Closed-walk bounds for the Kitaev model on a three-coordinated hexagonal net, K = (1, 1)

Spins 1/2, with their three Pauli matrices Γ, sit on an infinite three-coordinated hexagonal net. Its 3D cell has six sites (A1 to A6), and A3(0,0,1) is A3 shifted by (0,0,1) cells. Each cell's nine bonds form two symmetry classes:
class 1, K₁ = 1: A1–A5, A2–A6, A3–A4 (making dimers)
class 2, K₂ = 1: A1–A2, A1–A3, A2–A3(0,0,1), A4–A5(1,1,0), A4–A6(0,1,−1), A5–A6(−1,0,0) (making chains)
A site uses a different Γ for each of its bonds in H = Σ K ΓᵢΓⱼ. Bound the ground-state energy per site, e, without assuming a flux sector.

Bounds are rounded outwards (lower ones down, upper ones up), and any percentage after “over” down. Gaps come from the printed bounds.

Kitaev's mapping turns H into free Majorana fermions with conserved bond signs uᵢⱼ = −uⱼᵢ = ±1. For the best signs, e = −⟨|ε|⟩/2, averaged over the eigenvalues ε of Mᵢⱼ = iKuᵢⱼ. Row sums show |ε| ≤ 3. The moments μₙ = ⟨εⁿ⟩ count closed walks, and odd loops cancel against their reverses. Let w₁, w₂ be the mean product of iu around these loops, from −1 (π flux) to 1:
w₁: A1–A2–A6–A5(1,0,0)–A4(0,−1,0)–A6(0,0,−1)–A2(0,0,−1)–A3, three octagons a cell
w₂: A1–A2–A3(0,0,1)–A4(0,0,1)–A6(0,1,0)–A2(0,1,0)–A1(0,1,0)–A3(0,1,0)–A2(0,1,−1)–A6(0,1,−1)–A4–A3, six dodecagons a cell
With ΣK² = 3 at A1,
  μ₂ = 3
  μ₄ = 15
  μ₆ = 87
  μ₈ = 543 + 8w₁
  μ₁₀ = 3543 + 160w₁
  μ₁₂ = 23823 + 2112w₁ + 24w₂

Cauchy–Schwarz gives e ≥ −√μ₂/2 ≥ −0.8661. An even polynomial that touches t = |ε| from above at 1 and 5/2 uses more:
  1475 + 2211t² − 272t⁴ + 16t⁶ − 3430t = (t − 1)²(2t − 5)²(59 + 28t + 4t²) ≥ 0.
Averaging gives 3430⟨|ε|⟩ ≤ 5420 for any flux. So e ≥ −271/343 > −0.7901.

For a trial sector, take u = 1 along each bond as listed, but −1 on A1–A5 and A2–A3(0,0,1), repeated in every cell. Then w₁ = −1 and w₂ = 1, and this sector has μ₄ = 15 and μ₆ = 87. Hölder's inequality gives e ≤ −√(μ₂³/μ₄)/2 ≤ −0.6708, and polynomials under |ε| of degree 8, 12, 16, 20 and 32 give −0.7389, −0.7528, −0.7615, −0.7648 and −0.7684. An uncertified band sum is −0.7704.

Any even polynomial above |ε| on [0, 3] bounds e from below once every loop is given its worst flux. A linear program picks one of each degree, and Sturm's theorem checks it. The last two columns describe the uncertified optimum, and like the gap they use the loop relations.
degree | loop types | e ≥ | with loop relations | relative gap to −0.7684 | touches at t | w₁, w₂
2 | 0 | −0.8661 | −0.8661 | 13% | 1.7 | –
4 | 0 | −0.8204 | −0.8204 | 6.8% | 1.4, 3.0 | –
6 | 0 | −0.7899 | −0.7899 | 2.8% | 1.0, 2.4 | –
8 | 1 | −0.7857 | −0.7857 | 2.3% | 0.9, 2.3, 3.0 | −1
10 | 1 | −0.7784 | −0.7784 | 1.3% | 0.7, 1.7, 2.5 | −1
12 | 2 | −0.7782 | −0.7766 | 1.1% | 0.7, 1.6, 2.5, 3.0 | −1, 1
14 | 7 | −0.7761 | −0.7747 | 0.82% | 0.6, 1.5, 2.3, 2.6 | −1, 1
16 | 11 | −0.7761 | −0.7742 | 0.75% | 0.5, 1.4, 2.2, 2.6, 3.0 | −1, 1
18 | 28 | −0.7761 | −0.7732 | 0.62% | 0.5, 1.2, 1.8, 2.4, 2.6 | −0.99, 1
20 | 68 | −0.7761 | −0.7729 | 0.59% | 0.5, 1.1, 1.7, 2.4, 2.6, 3.0 | −1, 1
Two loops of type 1 merge into one of type 2, whose sign is their product. That relation requires −2w₁ − w₂ ≤ 1. Without the relations, the optimum at degree 12 has w₁ = −1 and w₂ = −1, which makes the left side 3.

The best lower bound is the table's entry for degree 20 with loop relations, from a separate polynomial that isn't printed. So −0.7729 ≤ e ≤ −0.7684. At degree 20 with the loop relations, w₁ ≥ 0.19 would force e ≥ −0.7682, so over 40% of those octagons have π flux. The 0.0045 between the bounds is too wide for this energy argument to fix the sign of w₁ or w₂.